Temple's inequality for the Ising model in a tilted field on a triangle

The bonds ⟨ij⟩ are 1–2, 1–3, 2–3. With Pauli matrices, H = Σ J ZᵢZⱼ − Σ h Xᵢ − Σ b Zᵢ. Enclose the lowest eigenvalue E₀ for
  (a) J = 1; h = 1; b = 1
  (b) J = −1; h = 1; b = 2
  (c) J = −1; h = 3; b = 3
  (d) J = −1; h = 3; b = 2

Bounds on energies and overlaps are rounded outwards (lower ones down, upper ones up). Percentages come from the rounded numbers as printed.

(a) No off-diagonal element is positive, so by Perron–Frobenius some ground state is nonnegative and has every symmetry. Up to the site permutations (1 2 3) and (1 2), the amplitudes (with their weights) are ψ₁ on ↑↑↑ (1), ψ₂ on ↓↑↑ (3), ψ₃ on ↓↓↑ (3), ψ₄ on ↓↓↓ (1). The weight w counts the configurations that share an amplitude. H is symmetric for the squared norm Σ wψ², and ⟨H⟩ = Σ wψ(Hψ)/Σ wψ². On the amplitudes, H acts as
  (Hψ)₁ = −3ψ₂
  (Hψ)₂ = −ψ₁ − 2ψ₂ − 2ψ₃
  (Hψ)₃ = −2ψ₂ − ψ₄
  (Hψ)₄ = −3ψ₃ + 6ψ₄

Delete row and column 2. What is left maps (1, 2, 1) to (0, −1, 0), so none of its levels is below the smallest entry-by-entry ratio of the second vector to the first (Barta). By interlacing, the second level of these equations is at least β = −1/2. Then ⟨(H − E₀)(H − β)⟩ ≥ 0 gives E₀ ≥ ⟨H⟩ − σ²/(β − ⟨H⟩), for a state of variance σ² with ⟨H⟩ < β (Temple), while E₀ ≤ ⟨H⟩.

ψ = (3, 4, 2, 1) has Hψ = (−12, −15, −9, 0), and
  ⟨ψ|ψ⟩ = 9 + 48 + 12 + 1 = 70
  ⟨ψ|Hψ⟩ = −36 − 180 − 54 = −270
  ⟨Hψ|Hψ⟩ = 144 + 675 + 243 = 1062
So ⟨H⟩ = −270/70 = −27/7 ≤ −3.8571 and σ² = 1062/70 − (270/70)² ≈ 0.2939. In terms of the three sums, Temple's bound is (β⟨ψ|Hψ⟩ − ⟨Hψ|Hψ⟩)/(β⟨ψ|ψ⟩ − ⟨ψ|Hψ⟩), so E₀ ≥ [−(1/2)·(−270) − 1062]/[−(1/2)·70 + 270] = −927/235 ≥ −3.9447.

ψ = (12, 16, 9, 3) has Hψ = (−48, −62, −35, −9), and
  ⟨ψ|ψ⟩ = 144 + 768 + 243 + 9 = 1164
  ⟨ψ|Hψ⟩ = −576 − 2976 − 945 − 27 = −4524
  ⟨Hψ|Hψ⟩ = 2304 + 11532 + 3675 + 81 = 17592
So ⟨H⟩ = −4524/1164 = −377/97 ≤ −3.8865 and σ² = 17592/1164 − (4524/1164)² ≈ 0.0078. Then E₀ ≥ [−(1/2)·(−4524) − 17592]/[−(1/2)·1164 + 4524] = −35/9 ≥ −3.8889. This state's squared overlap with the ground state is at least (β − ⟨H⟩)/(β − E₀) (Eckart), and so by the lower bound at least 0.999.

Hence −3.8889 ≤ E₀ ≤ −3.8865, a gap of 0.13% of the trial energy's depth below the best unsymmetrized configuration (at −2). Numerically (uncertified) E₀ ≈ −3.88766, so the lower bound has 52% of the slack.

(b) Now
  (Hψ)₁ = −9ψ₁ − 3ψ₂
  (Hψ)₂ = −ψ₁ − ψ₂ − 2ψ₃
  (Hψ)₃ = −2ψ₂ + 3ψ₃ − ψ₄
  (Hψ)₄ = −3ψ₃ + 3ψ₄

Delete row and column 1. What is left maps (2, 1, 1) to (−4, −2, 0), so β = −2.

ψ = (1, 0, 0, 0) has Hψ = (−9, −1, 0, 0), and
  ⟨ψ|ψ⟩ = 1
  ⟨ψ|Hψ⟩ = −9
  ⟨Hψ|Hψ⟩ = 81 + 3 = 84
So ⟨H⟩ = −9/1 = −9 and σ² = 84/1 − (9/1)² = 3. Then E₀ ≥ [−2·(−9) − 84]/[−2 + 9] = −66/7 ≥ −9.4286.

ψ = (8, 1, 0, 0) has Hψ = (−75, −9, −2, 0), and
  ⟨ψ|ψ⟩ = 64 + 3 = 67
  ⟨ψ|Hψ⟩ = −600 − 27 = −627
  ⟨Hψ|Hψ⟩ = 5625 + 243 + 12 = 5880
So ⟨H⟩ = −627/67 ≤ −9.3582 and σ² = 5880/67 − (627/67)² ≈ 0.1851. Then E₀ ≥ [−2·(−627) − 5880]/[−2·67 + 627] = −4626/493 ≥ −9.3834. This state's squared overlap with the ground state is at least 0.996.

Hence −9.3834 ≤ E₀ ≤ −9.3582, a gap of 7.0% of the trial energy's depth below the best unsymmetrized configuration (at −9). Numerically E₀ ≈ −9.3730, so the upper bound has 59% of the slack.

(c) Now
  (Hψ)₁ = −12ψ₁ − 9ψ₂
  (Hψ)₂ = −3ψ₁ − 2ψ₂ − 6ψ₃
  (Hψ)₃ = −6ψ₂ + 4ψ₃ − 3ψ₄
  (Hψ)₄ = −9ψ₃ + 6ψ₄

Delete row and column 1. What is left maps (5, 4, 3) to (−34, −23, −18), so β = −34/5.

ψ = (4, 1, 0, 0) has Hψ = (−57, −14, −6, 0), and
  ⟨ψ|ψ⟩ = 16 + 3 = 19
  ⟨ψ|Hψ⟩ = −228 − 42 = −270
  ⟨Hψ|Hψ⟩ = 3249 + 588 + 108 = 3945
So ⟨H⟩ = −270/19 ≤ −14.2105 and σ² = 3945/19 − (270/19)² ≈ 5.6925. Then E₀ ≥ [−(34/5)·(−270) − 3945]/[−(34/5)·19 + 270] ≥ −14.9787.

ψ = (16, 5, 2, 1) has Hψ = (−237, −70, −25, −12), and
  ⟨ψ|ψ⟩ = 256 + 75 + 12 + 1 = 344
  ⟨ψ|Hψ⟩ = −3792 − 1050 − 150 − 12 = −5004
  ⟨Hψ|Hψ⟩ = 56169 + 14700 + 1875 + 144 = 72888
So ⟨H⟩ = −5004/344 = −1251/86 ≤ −14.5465 and σ² = 72888/344 − (5004/344)² ≈ 0.2827. Then E₀ ≥ [−(34/5)·(−5004) − 72888]/[−(34/5)·344 + 5004] ≥ −14.5831. This state's squared overlap with the ground state is at least 0.995.

Hence −14.5831 ≤ E₀ ≤ −14.5465, a gap of 1.4% of the trial energy's depth below the best unsymmetrized configuration (at −12). Numerically E₀ ≈ −14.5742, so the upper bound has 76% of the slack.

(d) Now
  (Hψ)₁ = −9ψ₁ − 9ψ₂
  (Hψ)₂ = −3ψ₁ − ψ₂ − 6ψ₃
  (Hψ)₃ = −6ψ₂ + 3ψ₃ − 3ψ₄
  (Hψ)₄ = −9ψ₃ + 3ψ₄

Delete row and column 1. What is left maps (1, 1, 1) to (−7, −6, −6), so β = −7.

ψ = (3, 1, 0, 0) has Hψ = (−36, −10, −6, 0), and
  ⟨ψ|ψ⟩ = 9 + 3 = 12
  ⟨ψ|Hψ⟩ = −108 − 30 = −138
  ⟨Hψ|Hψ⟩ = 1296 + 300 + 108 = 1704
So ⟨H⟩ = −138/12 = −23/2 = −11.5 and σ² = 1704/12 − (138/12)² = 9.75. Then E₀ ≥ [−7·(−138) − 1704]/[−7·12 + 138] = −41/3 ≥ −13.6667.

ψ = (14, 5, 2, 1) has Hψ = (−171, −59, −27, −15), and
  ⟨ψ|ψ⟩ = 196 + 75 + 12 + 1 = 284
  ⟨ψ|Hψ⟩ = −2394 − 885 − 162 − 15 = −3456
  ⟨Hψ|Hψ⟩ = 29241 + 10443 + 2187 + 225 = 42096
So ⟨H⟩ = −3456/284 = −864/71 ≤ −12.1690 and σ² = 42096/284 − (3456/284)² ≈ 0.1404. Then E₀ ≥ [−7·(−3456) − 42096]/[−7·284 + 3456] = −4476/367 ≥ −12.1962. This state's squared overlap with the ground state is at least 0.994.

Hence −12.1962 ≤ E₀ ≤ −12.1690, a gap of 0.86% of the trial energy's depth below the best unsymmetrized configuration (at −9). Numerically E₀ ≈ −12.1792, so the lower bound has 63% of the slack.